Building Bazley's bound for ¹A₁, ³A₁ and ³E in BeH₆⁸⁺ (centred octahedron, R = 1 bohr)

Two electrons move in the continuum around fixed nuclei: Be and H(2) are the poles of a regular octahedron and H(3), H(4), H(5) and H(6) go round its equator, all at a distance R from H(1) at its centre, where R = 1. In atomic units Ĥ = h₁ + h₂ + 1/r₁₂, with h = −∇²/2 − 1/r_H(1) − 4/r_Be − 1/r_H(2) − 1/r_H(3) − 1/r_H(4) − 1/r_H(5) − 1/r_H(6). Energies omit the nuclear repulsion, 5·1/1 + 4/1 + 8·1/1.4142 + 4·4/1.4142 + 2·1/2 + 4/2 ≈ 28.971. The point group is C4v, with H(1) at (0, 0, −0.30), Be at (0, 0, 0.70), H(2) at (0, 0, −1.30) and H(3) at (1.00, 0, −0.30) and the others placed by symmetry. In each of the sectors ¹A₁ (totally symmetric), ³A₁ and ³E (transforming like x), the levels are E₀ ≤ E₁ ≤ …, with each multiplet counted once. Which configurations carry the lower bound on E₀?

Bounds are rounded outwards (lower ones down, upper ones up). Gaps and percentages come from the printed numbers.

The states of h below −4 are counted by the eigenvalues above 1 of its Birman–Schwinger kernel. Expanding that in 1428 Sturmians, with a bound on the rest, shows that eigenvalue number 12 is at most 0.946, so there are only 11: 5×a₁ + 2×e + b₁ + b₂. Gaussian orbitals |i⟩ approximate those, and 2×e + 4×a₁ + b₁ + b₂ more, marked °, allow for correlation. Bounds on their residuals prove h ≥ Σ eᵢ|i⟩⟨i| − 4(1 − P), where P projects on all 21. These are the main ones used below, with their radius about the centre of charge, their mean inverse distance from each kind of centre (which shows where they sit) and their e:

orbital | √⟨r²⟩ | ⟨1/r_H(1)⟩ | ⟨1/r_Be⟩ | ⟨1/r_H(2)⟩ | ⟨1/r_H(3)⟩ | e
1a₁ | 0.783 | 1.07 | 3.92 | 0.52 | 0.73 | −12.402
2a₁ | 0.865 | 1.82 | 1.16 | 0.93 | 0.97 | −8.090
1e | 1.11 | 1.03 | 0.99 | 0.64 | 0.90 | −6.510
3a₁ | 1.34 | 1.04 | 0.88 | 1.40 | 0.74 | −5.382
4a₁ | 1.5 | 0.86 | 1.04 | 0.50 | 0.66 | −5.249
2e | 1.4 | 0.82 | 0.94 | 0.65 | 0.74 | −4.756
5a₁ | 1.7 | 0.91 | 0.86 | 0.56 | 0.63 | −4.254
3e° | 1.4 | 0.99 | 0.91 | 0.59 | 0.78 | −3.412
6a₁° | 1.1 | 1.12 | 1.76 | 1.13 | 0.84 | −3.190
7a₁° | 1.6 | 1.05 | 0.84 | 1.32 | 0.67 | −2.645
8a₁° | 1.5 | 1.47 | 1.39 | 0.64 | 0.79 | −2.413
4e° | 1.4 | 0.85 | 1.53 | 0.57 | 0.72 | −2.345
9a₁° | 1.5 | 1.09 | 2.47 | 0.51 | 0.68 | −1.511

Without repulsion a configuration has its bare energy, the sum of its e. A state with an electron outside P is only known to lie above −12.402 − 4 = −16.402, a ceiling on every bound from these orbitals. Bazley's projection restores part of the repulsion: by Cauchy–Schwarz, 1/r₁₂ is at least the operator that is (Q r₁₂ Q)⁻¹ on a set Q of configurations and 0 elsewhere, so that replacement lowers every level. A bound is set either by an eigenvalue of the matrix inside Q or by something left outside. Q starts from the lowest configuration. Each later step adds the lowest one outside if that holds the bound down, and otherwise the one that gains most at that step. The first few give a certificate: with their bare energies D on a diagonal and a rounded matrix M ≥ Q r₁₂ Q, completing squares in D + M⁻¹ − x leaves as many negative ones as there are eigenvalues below x. That is done with the exact M⁻¹ and shown rounded, without terms under 0.0005, and rounding M and x can leave it a little below the table's row for the same configurations. The conclusions use each table's last row, and not these short certificates.

¹A₁ has 9·10/2 (a₁⊗a₁) + 4·5/2 (e⊗e) + 2·3/2 (b₁⊗b₁) + 2·3/2 (b₂⊗b₂) = 61 configurations. From above, 64 correlated Gaussians give −22.5277, which leaves 2.2763 to recover from bare (1a₁)².

added to Q | its bare energy | bound set by | E₀ ≥ | recovered
(1a₁)² | −12.402 − 12.402 = −24.804 | Q's matrix | −23.025 | 78.2%
1a₁ 2a₁ | −12.402 − 8.090 = −20.492 | Q's matrix | −22.981 | 80.1%
1a₁ 4a₁ | −12.402 − 5.249 = −17.651 | Q's matrix | −22.954 | 81.3%
1a₁ 9a₁° | −12.402 − 1.511 = −13.913 | Q's matrix | −22.922 | 82.7%
1a₁ 5a₁ | −12.402 − 4.254 = −16.656 | Q's matrix | −22.880 | 84.5%
1a₁ 8a₁° | −12.402 − 2.413 = −14.815 | Q's matrix | −22.848 | 85.9%
1a₁ 3a₁ | −12.402 − 5.382 = −17.784 | Q's matrix | −22.842 | 86.2%
all 61 |  | Q's matrix | −22.743 | 90.5%

For the first three, with x = −22.958:

rows of M | rows of M⁻¹, to four decimals | diagonal of D + M⁻¹ − x
0.563  −0.145  −0.120 | 1.8648  0.2186  0.1514 | 0.0188
−0.145  1.162  0.108 | 0.2186  0.8928  −0.0531 | 3.3588
−0.120  0.108  1.322 | 0.1514  −0.0531  0.7745 | 6.0815

The quadratic form is about 6.082(v₃ + 0.025v₁ − 0.009v₂)² + 3.358(v₂ + 0.065v₁)² + 0.0006v₁². Outside Q nothing is below 1a₁ 3a₁ at −17.784, so E₀ ≥ −22.958, against the table's −22.954.

³A₁ has 9·8/2 (a₁⊗a₁) + 4·3/2 (e⊗e) + 2·1/2 (b₁⊗b₁) + 2·1/2 (b₂⊗b₂) = 44 configurations. From above, 64 correlated Gaussians give −19.6016, which leaves 0.8904 to recover from bare 1a₁ 2a₁.

added to Q | its bare energy | bound set by | E₀ ≥ | recovered
1a₁ 2a₁ | −12.402 − 8.090 = −20.492 | Q's matrix | −19.693 | 89.7%
1a₁ 3a₁ | −12.402 − 5.382 = −17.784 | Q's matrix | −19.668 | 92.5%
1a₁ 6a₁° | −12.402 − 3.190 = −15.592 | Q's matrix | −19.663 | 93.1%
2a₁ 4a₁ | −8.090 − 5.249 = −13.339 | Q's matrix | −19.658 | 93.7%
2a₁ 6a₁° | −8.090 − 3.190 = −11.280 | Q's matrix | −19.653 | 94.2%
1a₁ 5a₁ | −12.402 − 4.254 = −16.656 | Q's matrix | −19.649 | 94.7%
1a₁ 7a₁° | −12.402 − 2.645 = −15.047 | Q's matrix | −19.644 | 95.2%
all 44 |  | Q's matrix | −19.616 | 98.4%

For the first three, with x = −19.664:

rows of M | rows of M⁻¹, to four decimals | diagonal of D + M⁻¹ − x
1.251  −0.288  −0.053 | 0.8410  0.1643  0.0892 | 0.0130
−0.288  1.684  −0.387 | 0.1643  0.6730  0.2221 | 2.5530
−0.053  −0.387  1.212 | 0.0892  0.2221  0.8999 | 4.9719

The quadratic form is about 4.972(v₃ + 0.018v₁ + 0.045v₂)² + 2.543(v₂ + 0.063v₁)² + 0.0013v₁². Outside Q nothing is below 1a₁ 4a₁ at −17.651, so E₀ ≥ −19.664, against the table's −19.663.

³E has 9·4 (a₁⊗e) + 4·2 (e⊗b₁) + 4·2 (e⊗b₂) = 52 configurations. From above, 128 correlated Gaussians give −18.0308, which leaves 0.8812 to recover from bare 1a₁ 1e.

added to Q | its bare energy | bound set by | E₀ ≥ | recovered
1a₁ 1e | −12.402 − 6.510 = −18.912 | Q's matrix | −18.124 | 89.4%
1a₁ 3e° | −12.402 − 3.412 = −15.814 | Q's matrix | −18.102 | 91.9%
1a₁ 2e | −12.402 − 4.756 = −17.158 | Q's matrix | −18.087 | 93.6%
1a₁ 4e° | −12.402 − 2.345 = −14.747 | Q's matrix | −18.081 | 94.3%
1e 4a₁ | −6.510 − 5.249 = −11.759 | Q's matrix | −18.075 | 95.0%
2a₁ 2e | −8.090 − 4.756 = −12.846 | Q's matrix | −18.071 | 95.4%
2a₁ 4e° | −8.090 − 2.345 = −10.435 | Q's matrix | −18.068 | 95.8%
all 52 |  | Q's matrix | −18.048 | 98.0%

For the first three, with x = −18.089:

rows of M | rows of M⁻¹, to four decimals | diagonal of D + M⁻¹ − x
1.269  −0.256  −0.254 | 0.8411  0.1312  0.1329 | 0.0181
−0.256  1.494  0.145 | 0.1312  0.6963  −0.0462 | 2.9713
−0.254  0.145  1.464 | 0.1329  −0.0462  0.7107 | 1.6417

The quadratic form is about 2.971(v₂ + 0.044v₁ − 0.016v₃)² + 1.641(v₃ + 0.082v₁)² + 0.0012v₁². Outside Q nothing is below the ceiling at −16.402, so E₀ ≥ −18.089, against the table's −18.087.

Taking out of the full Q every configuration with an orbital of one symmetry lowers the bounds by:

orbitals | ¹A₁ | ³A₁ | ³E
a₁ | 2.061 (to bare (1a₁)²) | 0.876 (to bare 1a₁ 2a₁) | 0.864 (to bare 1a₁ 1e)
e | 0.042 | 0.006 | 0.864 (to bare 1a₁ 1e)
b₁ | under 0.001 | under 0.001 | 0.003
b₂ | under 0.001 | under 0.001 | 0.003

The full bounds took 46 s. In the vector that attains each (uncertified), the slack comes from the projected repulsion and from replacing h by e. Those two parts reach from the unrounded bound up to that vector's own true energy, and so need not add up to the gap to the Gaussians' upper bound. That gap is also given relative to the ionization energy (the ion's ground energy, from a separate trial function, less this level's upper bound: −12.401 + 22.527 = 10.126 for ¹A₁, −12.401 + 19.601 = 7.200 for ³A₁, −12.401 + 18.030 = 5.629 for ³E).

sector | leading weights | true − projected repulsion | ⟨h₁ + h₂⟩ − bare | gap
¹A₁ | (1a₁)² 0.985, 1a₁ 2a₁ 0.0091, 1a₁ 4a₁ 0.0019 | 2.2079 − 1.9750 = 0.2329 | 0.0078 | 0.2153 (2.1%)
³A₁ | 1a₁ 2a₁ 0.993, 1a₁ 3a₁ 0.0050, 1a₁ 4a₁ 0.00047 | 0.8657 − 0.8538 = 0.0119 | 0.0030 | 0.0144 (0.20%)
³E | 1a₁ 1e 0.985, 1a₁ 2e 0.010, 1a₁ 3e° 0.0028 | 0.8456 − 0.8314 = 0.0142 | 0.0067 | 0.0172 (0.31%)